Ground-state bootstrap of an anharmonic well in a magnetic field

A spinless particle of unit mass and charge moves in ℝ³, with ħ = 1, in a uniform field B = 0.5 along z. H = ½(p − A)² + V, with A = ½B(−y, x, 0) and
  V = 0.25(x² − 1)² + 2(y − x²/2)² + 0.5z² + 2x²z².
Bound the ground energy E₀ on both sides.

Bounds, including those on trial energies, are rounded outwards (lower ones down, upper ones up). Widths, growth factors and percentages come from the printed numbers, and keep two significant digits.

Expanded,
  H = 0.5p_x² + 0.5p_y² + 0.5p_z² − 0.25xp_y + 0.25yp_x + 0.75x⁴ + 2x²z² − 2x²y − 0.46875x² + 2.03125y² + 0.5z² + 0.25.
Means are averaged over the symmetries z → −z; x → −x with complex conjugation. The equations of motion are
  i[H, x] = p_x + 0.25y
  i[H, y] = p_y − 0.25x
  i[H, z] = p_z
  i[H, p_x] = 0.25p_y − 3x³ − 4xz² + 4xy + 0.9375x
  i[H, p_y] = −0.25p_x + 2x² − 4.0625y
  i[H, p_z] = −4x²z − z
and stationarity gives
  O = x: ⟨p_x⟩ + 0.25⟨y⟩ = 0
  O = p_y: (−4⟨p_x⟩ + 32⟨x²⟩ − 65⟨y⟩)/16 = 0
  O = xy: ⟨xp_y⟩ + ⟨yp_x⟩ − 0.25⟨x²⟩ + 0.25⟨y²⟩ = 0
  O = xp_x: (16⟨p_x²⟩ + 4⟨xp_y⟩ + 4⟨yp_x⟩ − 48⟨x⁴⟩ − 64⟨x²z²⟩ + 64⟨x²y⟩ + 15⟨x²⟩)/16 = 0
  O = yp_y: (16⟨p_y²⟩ − 4⟨xp_y⟩ − 4⟨yp_x⟩ + 32⟨x²y⟩ − 65⟨y²⟩)/16 = 0
No operator lowers the ground energy, so ⟨O†[H, O]⟩ ≥ 0:
  O = x − iy: −⟨xp_y⟩ + ⟨yp_x⟩ + 0.25⟨x²⟩ + 0.25⟨y²⟩ + 1 ≥ 0
  O = p_x + ip_y: (−4⟨p_x²⟩ − 4⟨p_y²⟩ + 48⟨x³p_y⟩ + 64⟨xz²p_y⟩ + 32⟨x²p_x⟩ − 64⟨xyp_y⟩ − 15⟨xp_y⟩ − 65⟨yp_x⟩ + 72⟨x²⟩ + 32⟨z²⟩ − 32⟨y⟩ + 25)/16 ≥ 0
  O = p_x − ip_y: (4⟨p_x²⟩ + 4⟨p_y²⟩ − 48⟨x³p_y⟩ − 64⟨xz²p_y⟩ − 32⟨x²p_x⟩ + 64⟨xyp_y⟩ + 15⟨xp_y⟩ + 65⟨yp_x⟩ + 72⟨x²⟩ + 32⟨z²⟩ − 32⟨y⟩ + 25)/16 ≥ 0
  O = p_x − ix: (−32⟨p_x²⟩ + 8⟨xp_y⟩ − 8⟨yp_x⟩ − 96⟨x⁴⟩ − 128⟨x²z²⟩ + 128⟨x²y⟩ + 174⟨x²⟩ + 64⟨z²⟩ − 64⟨y⟩ + 1)/32 ≥ 0
  O = p_z − iz: −⟨p_z²⟩ − 4⟨x²z²⟩ + 2⟨x²⟩ − ⟨z²⟩ + 1 ≥ 0
Products of x and p are Weyl-ordered.

The lowest Landau level and V ≥ 0 give E₀ ≥ 0.25. With mixed moments, H equals 1.6 + 2x²z² + Σ v†Gv, where the positive pivots of G's Gaussian elimination show that it is a sum of squares:
  v = (ip_y, p_x, y, x², ix, 1), G = [0.5, 0.101, 1, −0.488, −0.125, 0; 0.101, 0.5, 0.125, 0, −0.229, 0; 1, 0.125, 2.03125, −1, −0.217, 0; −0.488, 0, −1, 0.75, 0.08, −0.295; −0.125, −0.229, −0.217, 0.08, 0.12125, 0; 0, 0, 0, −0.295, 0, 0.375], pivots ≈ 0.50, 0.48, 0.019, 0.25, 0.0034, 0.027
    v†Gv = 0.5p_x² + 0.5p_y² − 0.25xp_y + 0.25yp_x + 0.75x⁴ − 2x²y − 0.46875x² + 2.03125y² − 0.854
  v = (ip_z, z), G = [0.5, 0.496; 0.496, 0.5], pivots ≈ 0.50, 0.0080
    v†Gv = 0.5p_z² + 0.5z² − 0.496
So E₀ ≥ 1.6.

By themselves, squares O†O with O above weight 2 add nothing, since their leading terms can't cancel. They count in the rows that impose both ⟨O†O⟩ ≥ 0 and ⟨O†[H, O]⟩ ≥ 0. The weights are 1 for x and z and 2 for y and each momentum. The table has the least and greatest ⟨H⟩ that the constraints allow, for all O up to a weight, from exactly checked semidefinite duals. The width between them is relative to E₀ − min V ≈ 2.35.

constraints | free moments | lower | upper | width | seconds
squares only | 18 | 1.63 | none | — | 0.06
both, weight 2 | 10 | 1.63 | 3.93 | 0.98 | 0.09
both, weight 3 | 30 | 2.3469 | 2.47 | 0.052 | 0.2
both, weight 4 | 65 | 2.354162 | 2.35501 | 3.6×10⁻⁴ | 2
both, weight 5 | 139 | 2.35424000 | 2.3542448 | 2.0×10⁻⁶ | 14
both, weight 6 | 239 | 2.35424092 | 2.35424095 | 1.3×10⁻⁸ | 180

A trial state with 24 oscillator states a mode gives E₀ ≤ 2.35424094. With constraints left out at weight 4, each bound's distance from the opposite end of the best interval, [2.35424092, 2.35424094], grows by the factor in brackets:

restriction | lower | upper
momenta appear in no product | 2.336 (×230) | 3.41 (×1400)
no product of two momenta | 2.35350 (×9.4) | 2.3563 (×2.7)
no O above weight 2 mixes variables | 2.20 (×2000) | 3.35 (×1300)
⟨O†[H, O]⟩ ≥ 0 only to weight 3, stationarity kept | 2.3490 (×66) | 2.447 (×120)
⟨O†O⟩ only to weight 3 | 2.3509 (×42) | 2.370 (×20)

With ⟨H⟩ at most the trial state's energy, the constraints bound other means, beside uncertified values.

mean of | certified at weight 4 | an optimum with squares only
L = xp_y − yp_x | [0.02312, 0.02327] | 0.24
x² + y² | [0.68462, 0.68530] | 1.76
y | [0.19092, 0.19122] | 0.59
x² − y² | [0.07905, 0.07959] | 0.58
(x² + y²)² | [0.9810, 0.9826] | not fixed

The trial states (x + iy)ᵐ exp(−(x² + y²)/4v − z²/1.32) have energies
  m = 0: 0.25/v + 5239/6600 + 2.2225v + 2.25v² ≤ 2.484 at v = 0.27
  m = 1: 0.5/v + 3589/6600 + 4.445v + 6.75v² ≤ 4.077 at v = 0.25
At B = 0, weight 4 and a trial state put the ground energy in [2.335566, 2.335639], so the diamagnetic shift is in [0.0186019, 0.0186750]. Keeping the zero-field state adds B²⟨x² + y²⟩/8 ≈ 0.02163, which is 16% above the shift's upper bound. In other fields, at weight 4:

B | E₀ | ⟨xp_y − yp_x⟩
0.25 | [2.34023, 2.34107] | [0.0116, 0.0118]
0.75 | [2.37714, 2.37799] | [0.0342, 0.0346]
1 | [2.40883, 2.40968] | [0.0448, 0.0454]